Ising network of six spins with a mode that stretches two bonds

With Pauli matrices X, Y, Z, and no cut-off on the quanta, whose energy is the unit,
H = h + a†a + gV(a + a†), g = 0.6,
h = X₁ + X₂ + X₃ + X₄ + X₅ + X₆ − 0.25(Z₁Z₂ + Z₂Z₃ + Z₃Z₄ + Z₃Z₅ + Z₃Z₆ + Z₄Z₅ + Z₄Z₆ + Z₅Z₆),
V = Z₂Z₃ + Z₄Z₅.
Enclose the lowest energy E.

Bounds are rounded outwards (lower ones down, upper ones up). Gaps come from the printed numbers.

h has the lowest level −6.1538. With |A|² = A†A, dropping |a + gV|² leaves h − 0.36V² ≥ −6.964, where
V² = 2 + 2Z₂Z₃Z₄Z₅.
The bound ignores the commutators
C = [h, V] = −2i(Y₂Z₃ + Z₂Y₃ + Y₄Z₅ + Z₄Y₅),
D = [V, C] = −4(X₂ + X₃ + X₄ + X₅),
C†C = 16 + 8(X₂X₃ + X₄X₅) + 8(Y₂Z₃Y₄Z₅ + Y₂Z₃Z₄Y₅ + Z₂Y₃Y₄Z₅ + Z₂Y₃Z₄Y₅).

Eigenstates have ⟨[H, Va]⟩ = ⟨(C − V)a − gV²⟩ = 0. Adding cg times this and its adjoint turns the square into |a + g(1 − c)V − gcC|², and leaves h − g²[(1 + c²)V² − c(1 − c)D + c²C†C]. Its lowest level, a lower bound on E for any c, is at least −6.736 at c = 0.05, −6.587 at 0.1, −6.520 at 0.15, −6.540 at 0.2 and −6.659 at 0.25 (near the best of eleven values tried, 20 ms in all). For c = 0.15 the operator is
h − 0.3681V² + 0.0459D − 0.0081C†C = −0.8658 + X₁ + X₆ + 0.8164(X₂ + X₃ + X₄ + X₅) − 0.25(Z₁Z₂ + Z₂Z₃ + Z₃Z₄ + Z₃Z₅ + Z₃Z₆ + Z₄Z₅ + Z₄Z₆ + Z₅Z₆) − 0.0648(X₂X₃ + X₄X₅) − 0.0648(Y₂Z₃Y₄Z₅ + Y₂Z₃Z₄Y₅ + Z₂Y₃Y₄Z₅ + Z₂Y₃Z₄Y₅) − 0.7362Z₂Z₃Z₄Z₅.

The adiabatic bound works with the coordinate q = (a + a†)/2 instead. The zero-point energy of an oscillator of frequency κ gives a†a ≥ (1 − κ²)q² − (1 − κ)/2, and what is left can be minimized at each q. The lowest level of h + 1.2qV is concave in q, so it lies above its chords, and its slope is at most 2.4 in size. At q = −1.4, −1.2, …, 1.4 it is at least −7.828, −7.484, −7.165, −6.877, −6.626, −6.417, −6.259, −6.154, −6.108, −6.122, −6.194, −6.321, −6.498, −6.719, −6.978. With κ = 0.4 the worst piece is −5.725 + 1.44q + 0.84q² − 0.3, at q ≈ −0.857, so E ≥ −6.643. A finer and wider grid gives −6.640 at κ = 0.4, and a coherent state at q = −0.55 gives E ≤ −6.266.

Ritz gives −6.332 with 1 quantum, −6.383 with 2, −6.4060 with 4 and −6.4074509 with 8. From below, E ≥ x if every 64×64 pivot Fₙ = h + n − x − (n + 1)g²VFₙ₊₁⁻¹V is positive, where a completed square shows Fₙ ≥ n/2 for large n. With that and Ritz at 19 quanta, E is in [−6.4074519, −6.4074518] (0.1 s). Relative to the shift from h's level (≈ 0.254) the gaps are 219% (square), 44% (commutator) and 92% (adiabatic).

uncertified means | h | V² | D | C†C
lowest level at c = 0 | −6.08 | 2.44 | 14.92 | 25.77
at c = 0.15 | −6.06 | 2.46 | 14.46 | 26.68
Ritz state, with ⟨a†a⟩ ≈ 0.26 | −5.92 | 2.41 | 13.81 | 30.39

As g varies, with the lower bounds on the left:
g | square | commutator (c) | adiabatic (κ) | E | coherent state
0.15 | −6.201 | −6.173 (0.15) | −6.214 (0.93) | [−6.166, −6.165] | −6.156
0.3 | −6.344 | −6.232 (0.15) | −6.303 (0.8) | [−6.202, −6.201] | −6.164
0.45 | −6.593 | −6.341 (0.15) | −6.434 (0.65) | [−6.274, −6.273] | −6.187
0.6 | −6.964 | −6.520 (0.15) | −6.640 (0.4) | [−6.408, −6.407] | −6.266
0.9 | −8.164 | −7.451 (0.15) | −7.712 (0.1) | [−7.302, −7.301] | −7.235
1.2 | −10.129 | −9.576 (0.1) | −9.916 (0.05) | [−9.447, −9.446] | −9.426